Barta's bound for the Heisenberg model on an open chain of 16

For 16 spins 1/2, H = Σ Sᵢ·Sⱼ over 15 bonds: 1–2, 2–3, 3–4, 4–5, 5–6, 6–7, 7–8, 8–9, 9–10, 10–11, 11–12, 12–13, 13–14, 14–15, 15–16. Bound the lowest energy E with total Sᶻ = 0, and the step from E to the lowest energy with Sᶻ = 1.

Bounds are rounded outwards (lower ones down, upper ones up) unless marked “about”. Errors and the step's range come from the printed bounds.

Rotating the sublattice {1,3,5,7,9,11,13,15} by π about z (Marshall) makes every exchange element −1/2, so E ≥ min Hψ/ψ for any ψ > 0 on the 12,870 configurations with 8 spins down. By Lieb–Mattis the ground state has spin (8 − 8)/2 = 0, so E is its energy. If a counts antiparallel bonds, ψ = 1 has Hψ/ψ = 3.75 − a. As a is at most 15 and averages 15×2×8×8/(16×15) = 8, −11.25 ≤ E ≤ −4.250.

Take ψ = tᵃ with t = 1.42. Exchanging an antiparallel bond's spins adds −½t^(the change in a) to the diagonal energy. The worst configuration at each a:
a | configurations | down spins of the worst | Hψ/ψ
15 | 2 | {1,3,5,7,9,11,13,15} | −3.75 − ½(2t⁻¹ + 13t⁻²) ≥ −7.678
14 | 14 | {2,3,5,7,9,11,13,15} | −3.25 − ½(t + 1 + t⁻¹ + 11t⁻²) ≥ −7.540
13 | 98 | {1,4,5,7,9,11,13,15} | −2.75 − ½(t² + t + 1 + t⁻¹ + 9t⁻²) ≥ −7.553
12 | 294 | {2,3,6,7,9,11,13,15} | −2.25 − ½(2t² + t + 1 + t⁻¹ + 7t⁻²) ≥ −7.565
11 | 882 | {1,4,5,8,9,11,13,15} | −1.75 − ½(3t² + t + 1 + t⁻¹ + 5t⁻²) ≥ −7.577
10 | 1470 | {2,3,6,7,10,11,13,15} | −1.25 − ½(4t² + t + 1 + t⁻¹ + 3t⁻²) ≥ −7.589
9 | 2450 | {1,4,5,8,9,12,13,15} | −0.75 − ½(5t² + t + 1 + t⁻¹ + t⁻²) ≥ −7.602
8 | 2450 | {2,3,6,7,10,11,14,15} | −0.25 − ½(6t² + 2t) ≥ −7.720
7 | 2450 | {1,2,5,6,9,10,13,14} | 0.25 − ½(7t²) ≥ −6.808
6 | 1470 | {3,4,5,6,9,10,13,14} | 0.75 − ½(6t²) ≥ −5.300
5 | 882 | {1,2,3,4,7,8,11,12} | 1.25 − ½(5t²) ≥ −3.791
4 | 294 | {3…8,11,12} | 1.75 − ½(4t²) ≥ −2.283
3 | 98 | {1…6,9,10} | 2.25 − ½(3t²) ≥ −0.775
2 | 14 | {3…10} | 2.75 − ½(2t²) ≥ 0.733
1 | 2 | {1…8} | 3.25 − ½(t²) ≥ 2.241
So E ≥ −7.720. Raising t worsens the row a = 8, and lowering it a = 15. Numerically, those values of a hold 0.98% and 5.5% of the true state's weight.

For comparison, H is the sum of the stars of 1 and 2 bonds around {1,3,5,7,9,11,13,15}, with the minima −(1 + 2)/4 and −(2 + 2)/4, so E ≥ −0.75 − 7×1 = −7.75.

The eigenvector certifies −6.91174 ≤ E ≤ −6.91173. Barta's and Rayleigh's bounds, each optimized, with parameters counted after symmetry and errors relative to that upper end:
  tᵃ (1 parameter): −7.693 (11%) and −6.518 (5.7%)
  a factor per bond (8 parameters): −7.552 (9.3%) and −6.638 (4.0%)
  + pairs at distance 2 (15 parameters, 0.2 s): −7.544 (9.1%) and −6.759 (2.2%)
  + all pairs (56 parameters, 2 s): −6.980 (0.99%) and −6.91126 (0.0068%)
Rayleigh's best t is about 1.805, and at its unrounded value Barta's bound is about −11.8.

With 7 spins down, such functions give [−6.753, −6.69167]. So by them alone the singlet–triplet gap lies between −6.753 + 6.91126 = 0.15826 and −6.69167 + 6.98 = 0.28833. That sector's eigenvector certifies [−6.69247, −6.69246], and the two eigenvectors narrow the difference to [0.21926, 0.21928].